A donor in a parabolic dot and a magnetic field

The confinement has ω_x = 0.25, ω_y = 0.25 and ω_z = 0.25, and B = 1 lies along z. In effective atomic units and without spin, H = ½(p + A)² + 0.03125x² + 0.03125y² + 0.03125z² − 1/r, with A = (−½y, ½x, 0). Enclose E, the lowest level with L_z = m = 0 and even parity under z → −z, in the 3D continuum.

Bounds, including intermediate ones, are rounded outwards (lower ones down, upper ones up), and each ε up to which W ≥ 0 is proved is rounded down. Gaps and percentages come from the printed numbers.

In this sector H = H₀ − 1/r with H₀ = ½p² + (5/32)ρ² + 0.03125z², where ρ² = x² + y². Its transverse frequency is 0.5590. Its spectrum in the sector starts at E₀ = 0.5590 + 0.5·0.25 ≈ 0.6840.

Dropping the harmonic terms leaves the Coulomb level n = 1, so E ≥ −1/2. By the diamagnetic inequality, 0.415(p + A)² − 1/r ≥ −0.5/0.83. The rest of H is at least 0.1851, so E ≥ −0.4174. Giving 0.4p² to the attraction puts its level n = 1 at −0.5/0.8. Then H₀ − 0.4p² starts at 0.68402·√0.2 ≥ 0.3059. Together, E ≥ −0.3191. From above, the trial function e^(−λr) with nℓ = 1s has ⟨H⟩ = 0.5λ² − λ + 0.34375/λ², and λ = 1.3 gives E ≤ −0.2515.

To prove E ≥ ε, show that H − ε has no negative eigenvalue. For a share t of the kinetic energy, write H − ε = [t(p² + λ²)/2 − 1/r] + W. The bracket is diagonal in the Sturmians, which are Coulomb functions with the common exponent λ and ⟨1/r⟩ = 1. Its entries are tλn − 1, with n = radial nodes + ℓ + 1, so only the first few are negative. If W ≥ 0, then W ≥ WP(PWP)⁻¹PW for any projector P (Aronszajn), and with P on a few Sturmians that leaves a finite matrix. For one function φ, with w = ⟨s, Wφ⟩ on each Sturmian s, the determinant changes sign, so that one negative eigenvalue is lifted, if ⟨φ, Wφ⟩ + Σw²/(tλn − 1) < 0. Sturmians left out of a table have w = 0.

Take t = 0.622, λ = 1.5 and ε = −0.2808. Then H₀ − 0.311p² starts at 0.68402·√0.378 ≥ 0.42054. That is at least ε + tλ²/2 = 0.41895, so W ≥ 0. For the single Sturmian φ with nℓ = 1s,
  Wφ = [0.567/r − 0.8442 + (5/32)ρ² + 0.03125z²]φ.
The table has each operator's element between s and φ at λ = 1. By scaling, w is their sum with the weights −0.8442/1.5 = −0.5628, 0.15625/1.5³ ≈ 0.046296 and 0.03125/1.5³ ≈ 0.0092593, plus 0.567 for s = φ.
s (nℓ) | overlap | ρ² | z² | w | tλn − 1 | w²/(tλn − 1)
1s | 1 | 2 | 1 | 0.10605 | −0.067 | −0.16786
2s | −√2/2 | −3√2 | −3√2/2 | 0.18190 | 0.866 | 0.038207
3s | 0 | 2√3 | √3 | 0.17641 | 1.799 | 0.017299
3d | 0 | −√6 | √6 | −0.090721 | 1.799 | 0.0045749
4s | 0 | −1 | −1/2 | −0.050926 | 2.732 | 9.49e-4
4d | 0 | 1 | −1 | 0.037037 | 2.732 | 5.02e-4
The last column and ⟨φ, Wφ⟩ = 0.10605 add up to −2.8e-4 < 0. That lifts the bracket's only negative entry, so E ≥ −0.2808.

Now P takes all Sturmians with n ≤ N. The upper bound is Rayleigh–Ritz's in the same shells, with its own λ, and both are checked in interval arithmetic.
N | functions | λ | t | lower | upper | gap/binding | seconds, given λ
1 | 1 | 1.5 | 0.622 | −0.2807 | −0.251 | 0.031 | 0.009
2 | 2 | 2 | 0.4037 | −0.2794 | −0.2695 | 0.010 | 0.01
3 | 4 | 1.6 | 0.5683 | −0.27811 | −0.2765 | 0.0017 | 0.01
5 | 9 | 1.6 | 0.5682 | −0.277939 | −0.277850 | 9.3e-5 | 0.01
7 | 16 | 2 | 0.4031 | −0.2779123 | −0.2779035 | 9.1e-6 | 0.02
10 | 30 | 3 | 0.1978 | −0.27790688 | −0.27790673 | 1.6e-7 | 0.02
With E₀ ≈ 0.684016994, the binding energy obeys 0.96192372 ≤ E₀ − E ≤ 0.96192388, and relative gaps use its lower end. The earlier lower bounds fall short of the best upper one by 23% (free atom), 15% (diamagnetic inequality), 4.3% (shared kinetic energy) and 0.30% (one-function projection).

Perturbation theory from −1/2 adds 0.34375 at first order, and −0.4234 (ℓ = 0) and −5/96 (ℓ = 2) at second order. Its total, −0.632, is below the best lower bound by 37% of the binding energy.

At N = 5 and λ = 1.6, a small t leaves more Sturmians with tλn < 1, and a large t makes W ≥ 0 fail sooner:
t | 1/(tλ) | W ≥ 0 is proved up to ε = | lower
0.06 | 10.4 | 0.5863 | none found
0.1 | 6.25 | 0.5209 | none found
0.3 | 2.08 | 0.1882 | −0.27831
0.5682 | 1.10 | −0.2779 | −0.277939
0.78 | 0.801 | −0.6776 | −0.678

The best Ritz function's moments (uncertified), with the first trial's in brackets, are ⟨1/r⟩ ≈ 1.25 (1.30), ⟨ρ²⟩ ≈ 0.986 (1.18) and ⟨z²⟩ ≈ 0.626 (0.592). The weights of ℓ = 0, 2 and 4 are 0.9961, 0.0038 and 3.6e-5.

Other levels, bounded the same way:
sector | level | lower | upper | level − E ≥ | ≤
m = 0, odd in z | 1 | 0.45272 | 0.45274 | 0.73062 | 0.73065
m = −1, even in z | 1 | 0.18468 | 0.18470 | 0.46258 | 0.46261
m = −1, odd in z | 1 | 0.60306 | 0.60309 | 0.88096 | 0.88100

Varying B:
B | E₀ | binding at least | at most
0.35 | 0.4302 | 0.83168 | 0.83171
0.7 | 0.5551 | 0.90030 | 0.90034
1 | 0.6840 | 0.96192 | 0.96193
1.4 | 0.8683 | 1.03851 | 1.03852